Bounds on the magnetization curve of the spin-1 Heisenberg antiferromagnet on a bond-depleted square lattice, J = (1, 1, 1, 1)

Spins 1 sit on an infinite square lattice with 1/6 of its bonds removed. Its 2D cell has six sites (A1, A2, B1 to B4), and A2(1,0) is A2 shifted by (1,0) cells. Each cell's ten bonds form four symmetry classes:
class 1, J₁ = 1: A1–A2, A1–A2(1,0) (making chains)
class 2, J₂ = 1: B1–B2, B3–B4 (making dimers)
class 3, J₃ = 1: B1–B3, B2–B4 (making dimers)
class 4, J₄ = 1: A1–B2, A1–B3(1,1), A2–B1, A2–B4(0,1) (making three-site paths)
H = Σ J Sᵢ·Sⱼ − h Σ Sᶻᵢ counts each bond once, with ħ = 1. Bound the ground-state energy per site e at every h ≥ 0, and the field h* at which all spins become polarized.

Decimal bounds and ranges are rounded outwards (lower ends down, upper ends up). Gaps and the trial energy's size come from the rounded bounds.

Let c₁, c₂, c₃, c₄ be the mean of ⟨S·S⟩ over each class, and m that of ⟨Sᶻ⟩, which by site letter is m = (1/3)m(A) + (2/3)m(B). Then e = (1/3)c₁ + (1/3)c₂ + (1/3)c₃ + (2/3)c₄ − hm. A piece with total spin T has Tᶻ ≤ T, so any rising line under its levels, plotted against T, is an operator inequality in Tᶻ. Averaged over the piece's symmetry copies, it holds for these means in any state. S₁, S₂, … are a piece's spins as listed, and a sum of spins shares its letter with its quantum number.

The bond A1–A2 has levels −2, −1, 1 at T = 0, 1, 2, so c₁ ≥ max[−2, 2m(A) − 2, 4m(A) − 3].
The bond B1–B2 likewise gives c₂ ≥ max[−2, 2m(B) − 2, 4m(B) − 3].
The bond B1–B3 likewise gives c₃ ≥ max[−2, 2m(B) − 2, 4m(B) − 3].
The bond A1–B2 likewise gives c₄ ≥ max[−2, m(A) + m(B) − 2, 2m(A) + 2m(B) − 3].
(a) On the square {A1, B1, A2, B2} (opposite corners first), K = S₁+S₂, L = S₃+S₄ and T = K+L give K·L = (1/2)T(T+1) − (1/2)L(L+1) − (1/2)K(K+1). Its lowest level for each T is −6, −5, −3, 0, 4 at T = 0, 1, 2, 3, 4, and Tᶻ averages to 2m(A) + 2m(B). So
  c₁ + c₂ + 2c₄ ≥ max[−6, 2m(A) + 2m(B) − 6, 4m(A) + 4m(B) − 7, 6m(A) + 6m(B) − 9, 8m(A) + 8m(B) − 12].
(b) On the two-arm star {A1, B2, B3(1,1)}, K = S₂+S₃ and T = S₁+K give S₁·K = (1/2)T(T+1) − (1/2)K(K+1) − 1. Its lowest level for each T is −2, −3, −1, 2 at T = 0, 1, 2, 3, and Tᶻ averages to m(A) + 2m(B). So
  2c₄ ≥ max[−3, 2m(A) + 4m(B) − 5, 3m(A) + 6m(B) − 7].
(c) On the three-arm star {B1, A2, B2, B3}, K = S₂+S₃+S₄ and T = S₁+K give S₁·K = (1/2)T(T+1) − (1/2)K(K+1) − 1. Its lowest level for each T is −2, −3, −4, −1, 3 at T = 0, 1, 2, 3, 4, and Tᶻ averages to m(A) + 3m(B). So
  c₂ + c₃ + c₄ ≥ max[−4, 3m(A) + 9m(B) − 10, 4m(A) + 12m(B) − 13].
(d) On the four-arm star {A1, A2, B2, A2(1,0), B3(1,1)}, K = S₂+S₃+S₄+S₅ and T = S₁+K give S₁·K = (1/2)T(T+1) − (1/2)K(K+1) − 1. Its lowest level for each T is −2, −3, −4, −5, −1, 4 at T = 0, 1, 2, 3, 4, 5, and Tᶻ averages to 3m(A) + 2m(B). So
  2c₁ + 2c₄ ≥ max[−5, 12m(A) + 8m(B) − 17, 15m(A) + 10m(B) − 21].

Minimizing e under these, with c₁ ≤ 1, c₂ ≤ 1, c₃ ≤ 1, c₄ ≤ 1, |m(A)| ≤ 1 and |m(B)| ≤ 1, gives a broken line:
h | optimal c₁, c₂, c₃, c₄ | optimal m(A), m(B) | e ≥
0 to 2 | −1, −5/4, −5/4, −3/2 | 0, 3/8 | −13/6 − (1/4)h
2 to 4 | −1, −1, −1, −3/2 | 0, 1/2 | −2 − (1/3)h
4 to 16/3 | −3/2, 0, 0, −3/4 | 1/4, 3/4 | −1 − (7/12)h
16/3 to 17/3 | −4/3, 1/3, 1/3, −1/2 | 1/3, 5/6 | −5/9 − (2/3)h
17/3 to 7 | −1, 1/2, 1/2, −1/8 | 1/2, 7/8 | −1/12 − (3/4)h
above 7 | 1, 1, 1, 1 | 1, 1 | 5/3 − h
As e is concave in h, and its slope is at least −1, only the corners need proof, each by a positive combination of the inequalities. For example:
  h = 0: e = (1/3)(c₂ + c₃ + c₄) + (1/3)(c₁ + c₄) ≥ −4/3 − 5/6 = −13/6
  h = 16/3: e = (1/9)(c₁ − 2m(A)) + (1/9)(c₂ − 4m(B)) + (1/3)(c₃ − 4m(B)) + (2/9)(c₁ + c₂ + 2c₄ − 6m(A) − 6m(B)) + (2/9)(c₄ − m(A) − 2m(B)) ≥ −2/9 − 1/3 − 1 − 2 − 5/9 = −37/9
  h = 7: e = (1/3)(c₁ − 4m(A)) + (1/3)(c₂ − 4m(B)) + (1/3)(c₃ − 4m(B)) + (1/3)(2c₄ − 3m(A) − 6m(B)) ≥ −1 − 1 − 1 − 7/3 = −16/3

Trial states give upper bounds. In the cone state the spins have azimuth 0° at A1, 180° at A2, 0° at B1, 180° at B2, 180° at B3, 0° at B4 in every cell, and one polar angle θ. So e ≤ −(5/3) sin²θ + (5/3) cos²θ − h cos θ, which is least at cos θ = (3/20)h, up to 1.
State 1 has A1, B1 and B4 down and the rest up: c₁ = −1, c₂ = −1, c₃ = −1, c₄ = −1 and m = 0, so e ≤ −5/3.
State 2 has all spins up: c₁ = 1, c₂ = 1, c₃ = 1, c₄ = 1 and m = 1, so e ≤ 5/3 − h.

The pieces are added one at a time below. Gaps are relative to 1.666, the size of the trial energy at h = 0. The last column is what the inequalities allow once e is at most the trial energy, before that is rounded.
h | e ≥ from bonds | with (a) | with (b) | with (c) | with (d) | e ≤ | gap | m over its saturated value
0 | −3.334 | −2.667 | −2.667 | −2.500 | −2.167 | −1.666 (state 1) | 30% | ≤ 0.42
1 | −3.334 | −2.667 | −2.667 | −2.584 | −2.417 | −1.741 (cone) | 41% | ≤ 0.54
2 | −3.334 | −2.667 | −2.667 | −2.667 | −2.667 | −1.966 (cone) | 42% | ≤ 0.65
3 | −3.334 | −3.000 | −3.000 | −3.000 | −3.000 | −2.341 (cone) | 40% | 0.05 to 0.75
4 | −3.667 | −3.334 | −3.334 | −3.334 | −3.334 | −2.866 (cone) | 28% | 0.17 to 0.83
5 | −4.167 | −4.000 | −3.917 | −3.917 | −3.917 | −3.541 (cone) | 23% | 0.29 to 0.90
6 | −4.667 | −4.667 | −4.584 | −4.584 | −4.584 | −4.366 (cone) | 13% | 0.51 to 0.97

Above h = 7 the lower bound equals the polarized state's energy, so h* ≤ 7. The cone is lower than that state up to h = 20/3. Small tilts εu, with u = 2, −2, 1, −1, −1, 1 on A1, A2, B1, B2, B3, B4, do better. As Σ(uᵢ − uⱼ)² is 32, 8, 8 and 36 by class, they change a cell's energy by ε²/2 times hΣSᵢuᵢ² − ΣJSᵢSⱼ(uᵢ − uⱼ)² = 12h − 84, which is negative for h < 7. So h* = 7 exactly.